The order of the levels of the Morse potential

In the continuum in three dimensions, H = −∇² + V(r) (ħ = 1, mass ½), with V(r) = 300(5e^(−2r) − 2e^(−r)). A level's label starts with its number of radial nodes plus one. In what order do the lowest levels come, and how short a proof does each step have?

Bounds are rounded outwards (lower ones down, upper ones up), and each staircase's heights away from the curve that it bounds, sometimes with an extra margin. Gaps between levels come from the printed numbers.

At a fixed energy ε, the reduced radial function obeys w″ = Qw, with Q = ℓ(ℓ + 1)/r² + (V − ε). By Sturm's theorem its zeros count the sector's levels below ε, and raising Q can only remove zeros. So a staircase above Q can prove that one level is below ε, and a staircase below Q that the next is above. The table lists consecutive levels from a validated integration, with the running number of states, not counting spin. It then gives the gap to the next level, between the middles of their intervals and relative to the lower one's binding energy, a separating ε, and the fewest steps found for the two staircases, with at most 60 each and round radii.

level | E between | states | gap | ε | steps
1s | −52.505 and −52.504 | 1 | 1.4% | – | none found
1p | −51.772 and −51.771 | 4 | 2.8% | −51 | 27 + 23
1d | −50.33 and −50.32 | 9 | 4.2% | – | none found
1f | −48.22 and −48.21 | 16 | 5.6% | −47 | 19 + 9
1g | −45.51 and −45.50 | 25 | 7.1% | −44 | 15 + 7
1h | −42.26 and −42.25 | 36 | 7.7% | −41 | 17 + 16
2s | −39.013 and −39.012 | 37 | 1.2% | – | none found
1i | −38.545 and −38.544 | 50 | 0.49% | – | none found
2p | −38.356 and −38.355 | 53 | – | – | –

Two of these pairs of staircases are written out below. On a step of height ±k², let a be k times its length. Then y = w′/w becomes k(y + k tanh a)/(k + y tanh a) for +k², and k(y − k tan a)/(k + y tan a) for −k². w starts at zero, and the last step adds a zero if it's entered with y < −k. A wall is an infinitely high step, which starts w at zero or ends the count. Each row gives the radius where a step ends, its height (proved in interval arithmetic), a, the new y and the zeros so far. The proof itself uses unrounded a and y.

For 1g < −44, Q = 20/r² + 44 − 600e^(−r) + 1500e^(−2r), and a staircase above Q must give at least one zero:
r | height | a | y | zeros
0.99 | wall | – | ∞ | 0
1.2 | 48.57 | 1.464 | 7.758 | 0
1.3 | 13.25 | 0.3640 | 5.178 | 0
1.4 | 3.73 | 0.1931 | 3.670 | 0
1.5 | −2.53 | 0.1591 | 2.492 | 0
1.6 | −6.3 | 0.2510 | 1.474 | 0
1.8 | −8.02 | 0.5664 | −0.2459 | 0
1.9 | −6.64 | 0.2577 | −0.9489 | 0
2 | −4.72 | 0.2173 | −1.581 | 0
2.1 | −2.44 | 0.1562 | −2.173 | 0
2.2 | 0.07 | 0.02646 | −2.768 | 0
2.35 | 4.05 | 0.3019 | −3.648 | 0
2.55 | 9.38 | 0.6125 | −5.649 | 0
3.2 | 23.99 | 3.184 | 5.140 | 1
∞ | 44.18 | – | k ≈ 6.647 | 1

For 1h > −44, Q = 30/r² + 44 − 600e^(−r) + 1500e^(−2r), and a staircase below Q must give no zeros:
r | height | a | y | zeros
1.2 | 20.19 | 5.392 | 4.494 | 0
1.35 | 5.72 | 0.3587 | 3.229 | 0
1.5 | −1.87 | 0.2051 | 1.974 | 0
2 | −5.21 | 1.141 | −1.042 | 0
2.15 | −2.23 | 0.2240 | −1.643 | 0
2.35 | 0.95 | 0.1949 | −2.154 | 0
∞ | 5.85 | – | k ≈ 2.419 | 0

For 1h < −41, Q = 30/r² + 41 − 600e^(−r) + 1500e^(−2r), and a staircase above Q must give at least one zero:
r | height | a | y | zeros
0.96 | wall | – | ∞ | 0
1.15 | 63.73 | 1.517 | 8.791 | 0
1.25 | 24.1 | 0.4909 | 6.075 | 0
1.35 | 11.43 | 0.3381 | 4.527 | 0
1.45 | 2.73 | 0.1652 | 3.312 | 0
1.5 | −2.93 | 0.08559 | 2.714 | 0
1.55 | −4.86 | 0.1102 | 2.174 | 0
1.65 | −6.28 | 0.2506 | 1.254 | 0
1.8 | −7.88 | 0.4211 | −0.002628 | 0
1.9 | −6.87 | 0.2621 | −0.7060 | 0
2 | −5.22 | 0.2285 | −1.333 | 0
2.1 | −3.17 | 0.1780 | −1.911 | 0
2.2 | −0.86 | 0.09274 | −2.471 | 0
2.3 | 1.6 | 0.1265 | −3.065 | 0
2.5 | 6.66 | 0.5161 | −4.217 | 0
2.85 | 15.01 | 1.356 | −17.47 | 0
∞ | 41.3 | – | k ≈ 6.427 | 1

For 2s > −41, Q = 41 − 600e^(−r) + 1500e^(−2r), and a staircase below Q must give at most one zero:
r | height | a | y | zeros
0.95 | 33.3 | 5.482 | 5.771 | 0
1.05 | 14.7 | 0.3834 | 4.626 | 0
1.15 | 1.4 | 0.1183 | 3.263 | 0
1.25 | −7.8 | 0.2793 | 1.844 | 0
1.3 | −11.2 | 0.1673 | 1.170 | 0
1.4 | −15.8 | 0.3975 | −0.4439 | 0
1.9 | −19.1 | 2.185 | 5.027 | 1
2 | −15.2 | 0.3899 | 2.239 | 1
2.1 | −12.8 | 0.3578 | 0.7305 | 1
2.2 | −10 | 0.3162 | −0.2828 | 1
2.3 | −7.1 | 0.2665 | −1.040 | 1
2.4 | −4.1 | 0.2025 | −1.628 | 1
2.5 | −1.1 | 0.1049 | −2.077 | 1
2.6 | 1.8 | 0.1342 | −2.393 | 1
2.8 | 4.7 | 0.4336 | −2.744 | 1
∞ | 10 | – | k ≈ 3.162 | 1